Ternary alloy on the pyrochlore lattice: how to share the energy among clusters

The infinite pyrochlore lattice has sites (0,0,0), (1,1,0), (1,0,1), (0,1,1), repeated with periods (2,2,0), (2,0,2) and (0,2,2), with metric R² = x² + y² + z². Each site holds an atom X, Y or Z. An X or Y has the energy −μ, and a pair of them has V, labelled by its symmetry class and species. Z has no energy.

class | R² | example | pairs per site
1 | 2 | (0,0,0) to (1,1,0) | 3
3 | 8 | (0,0,0) to (−2,2,0), no site at its midpoint | 3

Bound the ground-state energy per site, E₀, for (V₁_XX, V₁_YY, V₁_XY, V₃_XX, V₃_YY, V₃_XY, μ_X, μ_Y) = (5, 3, −1, 4, −2, 1, 15, 3), (3, 1, 3, −1, 1, 1, 5, 3) and (5, 4, 1, 1, 2, 2, 18, 18).

With θ and P the fractions of sites and of ordered pairs that hold those species, the energy per site is E = 3V₁_XX P₁_XX + 3V₁_YY P₁_YY + 6V₁_XY P₁_XY + 3V₃_XX P₃_XX + 3V₃_YY P₃_YY + 6V₃_XY P₃_XY − μ_X θ_X − μ_Y θ_Y. If a cluster's energy ε averages to E over its symmetry images, then E₀ ≥ min ε. Equal shares divide each coefficient by the number of such terms in the cluster. Optimized shares, from a linear program, move weight between terms that are congruent under the lattice's symmetries. Consistent marginals also allow differences of congruent products that are not in H, which average to zero too. Every bound is checked exactly on all states. The clusters need not be nested, and a site's letter also stands for its value.

sites | cluster | terms in θ_X, θ_Y, P₁_XX, P₁_YY, P₁_XY, P₃_XX, P₃_YY, P₃_XY | states up to symmetry
4 | a (2,−2,0), b (3,−1,0), c (0,0,0), d (1,1,0) | 4, 4, 2, 2, 4, 2, 2, 4 | 27
6 | a (1,1,0), b (2,2,0), c (1,0,1), d (3,2,1), e (2,0,2), f (3,1,2) | 6, 6, 6, 6, 12, 3, 3, 6 | 92
7 | a (0,0,0), b (1,1,0), c (2,2,0), d (1,0,1), e (0,1,1), f (2,0,2), g (0,2,2) | 7, 7, 9, 9, 18, 3, 3, 6 | 495

The 4-site cluster can be checked by hand. The table below lists its states up to symmetry, with their sums of the terms in θ_X, θ_Y, P₁_XX, P₁_YY, P₁_XY, P₃_XX, P₃_YY, P₃_XY, and their energies.
For (5, 3, −1, 4, −2, 1, 15, 3), equal shares for (θ_X, θ_Y, P₁_XX, P₁_YY, P₁_XY, P₃_XX, P₃_YY, P₃_XY) are (−15/4, −3/4, 15/2, 9/2, −3/2, 6, −3, 3/2), which gives ε₁ ≥ −39/4.
For (3, 1, 3, −1, 1, 1, 5, 3), equal shares are (−5/4, −3/4, 9/2, 3/2, 9/2, −3/2, 3/2, 3/2), which gives ε₂ ≥ −4.
For (5, 4, 1, 1, 2, 2, 18, 18), equal shares are (−9/2, −9/2, 15/2, 6, 3/2, 3/2, 3, 3), which gives ε₃ ≥ −21/2.

abcd | sums of its terms | 4ε₁ | 4ε₂ | 2ε₃
ZZZZ | 0, 0, 0, 0, 0, 0, 0, 0 | 0 | 0 | 0
ZZZX | 1, 0, 0, 0, 0, 0, 0, 0 | −15 | −5 | −9
ZZZY | 0, 1, 0, 0, 0, 0, 0, 0 | −3 | −3 | −9
ZZXX | 2, 0, 1, 0, 0, 0, 0, 0 | 0 | 8 | −3
ZZXY | 1, 1, 0, 0, 1, 0, 0, 0 | −24 | 10 | −15
ZZYY | 0, 2, 0, 1, 0, 0, 0, 0 | 12 | 0 | −6
ZXZX | 2, 0, 0, 0, 0, 1, 0, 0 | −6 | −16 | −15
ZXZY | 1, 1, 0, 0, 0, 0, 0, 1 | −12 | −2 | −12
ZXXZ | 2, 0, 0, 0, 0, 0, 0, 0 | −30 | −10 | −18
ZXXX | 3, 0, 1, 0, 0, 1, 0, 0 | 9 | −3 | −9
ZXXY | 2, 1, 0, 0, 1, 0, 0, 1 | −33 | 11 | −18
ZXYZ | 1, 1, 0, 0, 0, 0, 0, 0 | −18 | −8 | −18
ZXYX | 2, 1, 0, 0, 1, 1, 0, 0 | −15 | −1 | −21
ZXYY | 1, 2, 0, 1, 0, 0, 0, 1 | 3 | 1 | −9
ZYZY | 0, 2, 0, 0, 0, 0, 1, 0 | −18 | 0 | −12
ZYXX | 2, 1, 1, 0, 0, 0, 0, 1 | 3 | 11 | −6
ZYXY | 1, 2, 0, 0, 1, 0, 1, 0 | −39 | 13 | −18
ZYYZ | 0, 2, 0, 0, 0, 0, 0, 0 | −6 | −6 | −18
ZYYX | 1, 2, 0, 0, 1, 0, 0, 1 | −21 | 13 | −18
ZYYY | 0, 3, 0, 1, 0, 0, 1, 0 | −3 | 3 | −9
XXXX | 4, 0, 2, 0, 0, 2, 0, 0 | 48 | 4 | 0
XXXY | 3, 1, 1, 0, 1, 1, 0, 1 | 6 | 18 | −9
XXYY | 2, 2, 1, 1, 0, 0, 0, 2 | 24 | 20 | 3
XYXY | 2, 2, 0, 0, 2, 1, 1, 0 | −36 | 20 | −21
XYYX | 2, 2, 0, 0, 2, 0, 0, 2 | −36 | 32 | −18
XYYY | 1, 3, 0, 1, 1, 0, 1, 1 | −18 | 22 | −9
YYYY | 0, 4, 0, 2, 0, 0, 2, 0 | 0 | 12 | 0

For (5, 3, −1, 4, −2, 1, 15, 3), take species X where x − z ≡ 1 mod 4; species Z for 3; otherwise species Y (8-site cell). Its moments (θ_X, θ_Y, P₁_XX, P₁_YY, P₁_XY, P₃_XX, P₃_YY, P₃_XY) are (1/4, 1/2, 0, 1/6, 1/6, 1/12, 1/2, 0), so E₀ ≤ −27/4. The table gives a lowest state of each cluster under equal shares, and its lower bounds. Gaps, in brackets, are relative to the ordering energy (a uniformly random configuration’s energy minus this one’s), −8/3 + 27/4 = 49/12. Consistent marginals gain nothing over optimized shares on these clusters. An entry “same” repeats the bound to its left.

sites | lowest state | equal | optimized
4 | ZYXY | −39/4 (73%) | same
6 | ZXYYZX | −9 (55%) | same
7 | YZYXXYY | −35/3 (120%) | −27/4

So E₀ = −27/4. On 7 sites equal shares pick YZYXXYY, which, averaged over the cluster's symmetries, gives ⟨bˣ⟩ = 2/3 but ⟨cˣ⟩ = 0 (aˣ is 1 if a holds X, and otherwise 0), although these are congruent.

For (3, 1, 3, −1, 1, 1, 5, 3), take species X where x ≡ 1 mod 2; otherwise species Z (4-site cell). Its moments are (1/2, 0, 1/6, 0, 0, 1/2, 0, 0), so E₀ ≤ −5/2. Gaps, in brackets, are relative to the ordering energy, 4/3 + 5/2 = 23/6. Consistent marginals gain nothing over optimized shares on these clusters.

sites | lowest state | equal | optimized
4 | ZXZX | −4 (39%) | same
6 | ZZXXZZ | −8/3 (4.3%) | same
7 | XZXZZXX | −41/7 (88%) | −5/2

So E₀ = −5/2.

For (5, 4, 1, 1, 2, 2, 18, 18), take species X at (0,−4,0), (−4,0,0), (0,0,0), (4,0,0), (2,2,0), (0,4,0), (2,0,2), (0,2,2), (0,0,4); species Z at (3,3,0), (0,−3,1), (−3,0,1), (1,0,1), (5,0,1), (0,1,1), (0,5,1), (3,1,2), (1,3,2), (1,1,4); otherwise species Y, with periods (2,2,4), (−2,4,2), (4,4,−4) (36-site cell). Its moments are (1/4, 17/36, 0, 4/27, 17/108, 1/4, 2/9, 0), so E₀ ≤ −295/36. Gaps, in brackets, are relative to the ordering energy, −6 + 295/36 = 79/36. Consistent marginals gain nothing over optimized shares on these clusters.

sites | lowest state | equal | optimized
4 | ZXYX | −21/2 (105%) | same
6 | ZXYZXY | −10 (82%) | same
7 | XZXYYXX | −205/21 (71%) | −33/4 (2.5%)

So −33/4 ≤ E₀ ≤ −295/36.

The linear programs for the two largest clusters took 0.05 s on 6 sites and 0.2 s on 7 sites.